The Ising ferromagnet in a field on the four-dimensional hypercubic lattice, from its Lee–Yang zeros

The infinite four-dimensional hypercubic lattice has a site at each integer (r₁,r₂,r₃,r₄). Bonds join sites that differ by (1,0,0,0), (0,1,0,0), (0,0,1,0) or (0,0,0,1). Relative to all spins up, each bond of unlike spins has weight u = e^(−2βJ) = 3/4, and each down spin z = e^(−2βh) = 1/4. Bound p = lim (ln Z)/N per site.

Bounds are rounded outwards (lower ones down, upper ones up), and the table's gaps come from the printed numbers.

By Lee and Yang all zeros lie at z = e^(iθ), so p is the mean of g(x) = ½ ln(9/16 + (1/4)x) over x = 2 − 2cos θ in [0, 4], and g's derivatives alternate in sign. The cluster expansion p = Σ bₖzᵏ gives cₖ = ⟨cos kθ⟩ = −k bₖ, and then ⟨x⟩ = 2 − 2c₁, ⟨x²⟩ = 6 − 8c₁ + 2c₂, and so on.

A cell has one site of coordination 8, four bonds, no triangles and six four-rings. Expanding the density of down spins on Weitz's tree of self-avoiding walks gives:
b₁ = u⁸, so c₁ ≈ −0.1001
b₂ = 4u¹⁴ − (9/2)u¹⁶, so c₂ ≈ −0.05234
b₃ = 28u²⁰ − 64u²² + (109/3)u²⁴, so c₃ ≈ −0.03326
b₄ = 6u²⁴ + 228u²⁶ − 834u²⁸ + 972u³⁰ − (1489/4)u³², so c₄ ≈ −0.02446
b₅ = 144u³⁰ + 1850u³² − 10464u³⁴ + 19140u³⁶ − 15024u³⁸ + (21771/5)u⁴⁰, so c₅ ≈ −0.01907
b₆ = 60u³⁴ + 2320u³⁶ + 13036u³⁸ − 125398u⁴⁰ + (986092/3)u⁴² − 400704u⁴⁴ + 237408u⁴⁶ − (110839/2)u⁴⁸, so c₆ ≈ −0.01562

For k = 0, 1, …, the moments mₖ = ⟨xᵏ⟩ begin 1, 72097/32768, then about 6.69622, 22.4418, 78.7648, 284.028. The means of (4 − x)xᵏ begin 58975/32768, then about 2.10468, 4.34307, 11.0025, 31.0312. These means, and the rules and series below, use the unrounded cₖ.

A Gauss, Radau or Lobatto rule replaces the spectrum by a few weighted nodes with the same moments up to order K, fixing none, one or both ends of x's range as nodes. The others are the roots of a polynomial that is orthogonal under the weight which vanishes at those ends. The rule integrates a Hermite interpolant of g, whose remainder has one sign, so rules with a node at 0 give lower bounds and the others upper bounds.
K = 1: Lobatto gives 0.4499 g(0) + 0.55006 g(4) ≈ −0.1294 + 0.1227, so p ≥ −0.007.
   Gauss gives g(2.200), so p ≤ 0.054.
K = 2: Radau gives 0.277056 g(0) + 0.72294 g(3.0434) ≈ −0.07970 + 0.10127, so p ≥ 0.0215.
   Radau gives 0.6358309 g(1.169414) + 0.36417 g(4) ≈ −0.049857 + 0.081262, so p ≤ 0.0315.
K = 3: Lobatto gives 0.19496 g(0) + 0.52670 g(2.0635) + 0.27834 g(4) ≈ −0.05609 + 0.01987 + 0.06211, so p ≥ 0.0258.
   Gauss, from the roots of x² − 4.155x + 2.446, gives 0.4551 g(0.7100) + 0.5449 g(3.445) ≈ −0.0685 + 0.0963, so p ≤ 0.0278.
K = 4: Radau, from the roots of x² − 5.074165x + 5.243058, gives 0.14781 g(0) + 0.40864 g(1.4445) + 0.443553 g(3.62966) ≈ −0.042522 − 0.016233 + 0.085429, so p ≥ 0.02667.
   Radau, from the roots of x² − 3.147813x + 1.267978, gives 0.34912 g(0.47427) + 0.4288654 g(2.673544) + 0.2220 g(4) ≈ −0.06705 + 0.04455 + 0.04954, so p ≤ 0.02704.

Gaps are relative to the last row's midpoint, p ≈ 0.0269.
K | p ≥ | p ≤ | gap/p
5 | 0.026826 | 0.026902 | 0.28%
6 | 0.026857 | 0.026874 | 0.063%
These rules and 6 exact moments took 1 s. Up to K = 1 the lower rules don't beat the trivial p ≥ 0. The cluster expansion begins with about 0.02503 + 0.001636 + 0.0001732 + 2.389×10⁻⁵ ≈ 0.02686. Over a range of z, until the bounds grow wide, K = 6 gives:
z | p ≥ | p ≤
1/10 | 0.010284 | 0.010285
1/4 | 0.026857 | 0.026874
1/2 | 0.0575 | 0.0595

The magnetization is M = ⟨(15/16)/(9/16 + (1/4)x)⟩. That function's derivatives have the opposite signs, so the K = 6 rules swap sides and give 0.94201 ≤ M ≤ 0.94225. Using only |cₖ| ≤ 1 beyond order 6 would leave a gap of 2.2×10⁻⁵ in p, 1.3 times the one in the row K = 6.